Klein–Gordon levels of a spinless particle in the soft-core Coulomb potential, from both sides

In the continuum in two dimensions (ħ = c = 1, unit mass), (E − V)²ψ = (1 − ∇²)ψ with V = −2/√(r² + 4). Bound the lowest positive E for m = 0, |m| = 1 and |m| = 2. Errors are relative to the binding energy 1 − E.

Bounds are rounded outwards (lower ones down, upper ones up). Errors come from the printed numbers.

In each sector, and for any φ(r), completing a square gives 1 − ∇² ≥ M = 1 + φ′ + (2|m| + 1)φ/r − φ². A solution needs (E − V)² ≥ M somewhere, and V ≤ 0, so E ≥ inf L with L = V + √M. From above, a trial energy E < 1 is at or above the level once ⟨(E − V)²⟩ ≥ 1 + ⟨p²⟩ in some state, so any reduced radial function u gives E ≤ ⟨V⟩ + √(1 + ⟨p²⟩ − ⟨V²⟩ + ⟨V⟩²). From a simple start, and with coefficients from convex optimization, each step adds the term that does best and can be rounded and proved in interval arithmetic, with near ties going to the shorter formula. A few of the others, picked by rank, are compared with it, using unrounded and uncertified optima. The tables give L at a few radii, the lower bound's error, and the time to round and prove it. Errors are measured from the middle of a validated node count's interval.

Take m = 0.
1. With φ = 0.5, M = 0.5/r + 0.75 and L ≥ 0.221, tightest at r ≈ 1.1.
2. Adding r/√(4 + r²) removes 95% of the error. That gain would be 98% as large with r e^(−0.2r) and 40% with e^(−0.2r). The constant drops out. With φ = 0.83r/√(4 + r²), M = 1 + 1.66/√(4 + r²) − 0.6889r²/(4 + r²) − 0.83r²/(4 + r²)^(3/2) and L ≥ 0.3384, tightest at r ≈ 1.6.
3. Adding r/(4 + r²) removes 97% of the error. That gain would be 73% as large with r/√(25 + r²) and 2.4% with r/√(0.0025 + r²). With φ = 0.933r/√(4 + r²) − 0.2487r/(4 + r²), M = 1 + 1.866/√(4 + r²) − 0.4974/(4 + r²) − 0.870489r²/(4 + r²) − 0.4689258r²/(4 + r²)^(3/2) + 0.43554831r²/(4 + r²)² and L ≥ 0.34485, tightest at r ≈ 0 and 2.1.
4. Adding r/√(1 + r²) removes 72% of the error. That gain would be 90% as large with r/(1 + r²) and 39% with e^(−0.5r). With φ = 0.9336r/√(4 + r²) − 0.265r/(4 + r²) + 0.00431r/√(1 + r²), φ′ + φ/r = 0.9336(8 + r²)/(4 + r²)^(3/2) − 2.12/(4 + r²)² + 0.00431(2 + r²)/(1 + r²)^(3/2) and L ≥ 0.344998, tightest at r ≈ 0.84 and 2.5.
A node count gives 0.3450557 < E < 0.3450558.
step | L(0.2) | L(0.65) | L(1.4) | L(2.5) | L(4) | error | time
1 | 0.808 | 0.282 | 0.233 | 0.350 | 0.488 | 19% | 20 ms
2 | 0.3522 | 0.3474 | 0.3390 | 0.3450 | 0.3723 | 1.0% | 40 ms
3 | 0.34488 | 0.34503 | 0.34502 | 0.34491 | 0.34621 | 0.031% | 90 ms
4 | 0.345212 | 0.345017 | 0.345051 | 0.345000 | 0.345363 | 0.0088% | 0.2 s
u = √r e^(−0.52r) has ⟨p²⟩ = 0.2704, ⟨V⟩ ≈ −0.7464 and ⟨V²⟩ ≈ 0.5918, so the root is about 1.1116 and E ≤ 0.366 (3.2%). u = √r e^(−0.955√(r² + 6.25)) has ⟨p²⟩ ≈ 0.2734121, ⟨V⟩ ≈ −0.7730260 and ⟨V²⟩ ≈ 0.6207553, so the root is about 1.1181351 and E ≤ 0.345110 (0.0083%). The Schrödinger level, near 0.3635 with its rest mass, is too high by about 2.8%.

Take |m| = 1.
1. With φ = 0.7, M = 2.1/r + 0.51 and L ≥ 0.536, tightest at r ≈ 2.4.
2. Adding r/√(4 + r²) removes 93% of the error. That gain would be 96% as large with r e^(−0.2r). The constant drops out. With φ = 0.79r/√(4 + r²), M = 1 + 3.16/√(4 + r²) − 0.6241r²/(4 + r²) − 0.79r²/(4 + r²)^(3/2) and L ≥ 0.5819, tightest at r ≈ 2.6.
3. Adding r/(25 + r²) removes 81% of the error. That gain would be 92% as large with r e^(−0.2r). With φ = 0.666r/√(4 + r²) + 1.153r/(25 + r²), M = 1 + 2.664/√(4 + r²) − 0.443556r²/(4 + r²) + 4.612/(25 + r²) − 0.666r²/(4 + r²)^(3/2) − 1.535796r²/((25 + r²)√(4 + r²)) − 3.635409r²/(25 + r²)² and L ≥ 0.58474, tightest at r ≈ 1.5 and 3.4.
A node count gives 0.5854078 < E < 0.5854079.
step | L(0.7) | L(1.6) | L(2.7) | L(4.1) | L(7) | error | time
1 | 0.930 | 0.569 | 0.540 | 0.573 | 0.625 | 12% | 20 ms
2 | 0.5997 | 0.5866 | 0.5819 | 0.5856 | 0.5952 | 0.85% | 40 ms
3 | 0.58545 | 0.58476 | 0.58489 | 0.58517 | 0.5978 | 0.16% | 0.1 s
u = r^(3/2) e^(−0.62r) has ⟨p²⟩ = 0.3844, ⟨V⟩ ≈ −0.57150 and ⟨V²⟩ ≈ 0.35698, so the root is about 1.16363 and E ≤ 0.5922 (1.6%). u = r^(3/2) e^(−0.792√(r² + 4)) has ⟨p²⟩ ≈ 0.3965088, ⟨V⟩ ≈ −0.5858071 and ⟨V²⟩ ≈ 0.3678758, so the root is about 1.1712399 and E ≤ 0.585433 (0.0061%).

Take |m| = 2.
1. With φ = 0.66, M = 3.3/r + 0.5644 and L ≥ 0.731, tightest at r ≈ 3.7.
2. Adding r e^(−r) removes 84% of the error. That gain would be 76% as large with r/(25 + r²). With φ = 0.665 − 0.5r e^(−r), M = 3.325/r + 0.557775 − 3e^(−r) + 1.165r e^(−r) − 0.25r²e^(−2r) and L ≥ 0.7427, tightest at r ≈ 2.5 and 5.4.
3. Adding r/√(1 + r²) removes 57% of the error. That gain would be 81% as large with r e^(−2r). With φ = 0.0006 − 0.35r e^(−r) + 0.6673r/√(1 + r²), M = 0.003/r + 0.99999964 + 4.0038/√(1 + r²) − 0.00080076r/√(1 + r²) − 0.44528929r²/(1 + r²) − 0.6673r²/(1 + r²)^(3/2) − 2.1e^(−r) + 0.35042r e^(−r) + 0.46711r²e^(−r)/√(1 + r²) − 0.1225r²e^(−2r) and L ≥ 0.74394, tightest at r ≈ 2.6 and 4.9.
A node count gives 0.7448641 < E < 0.7448642.
step | L(1) | L(2.8) | L(4.3) | L(6.3) | L(10) | error | time
1 | 1.071 | 0.739 | 0.732 | 0.741 | 0.750 | 5.4% | 20 ms
2 | 0.8871 | 0.7431 | 0.7434 | 0.7431 | 0.7476 | 0.85% | 70 ms
3 | 0.7897 | 0.74401 | 0.74406 | 0.74455 | 0.74810 | 0.36% | 0.2 s
u = r^(5/2) e^(−0.61r) has ⟨p²⟩ = 0.3721, ⟨V⟩ ≈ −0.41676 and ⟨V²⟩ ≈ 0.19321, so the root is about 1.16300 and E ≤ 0.7463 (0.56%). u = r^2.97 e^(−0.734r) has ⟨p²⟩ ≈ 0.3844638, ⟨V⟩ ≈ −0.4244135 and ⟨V²⟩ ≈ 0.1973427, so the root is about 1.1692938 and E ≤ 0.744881 (0.0066%).

Without the node counts, the best bounds above put the steps from one of these levels to the next between 0.23963 and 0.24044, and between 0.1585 and 0.1602.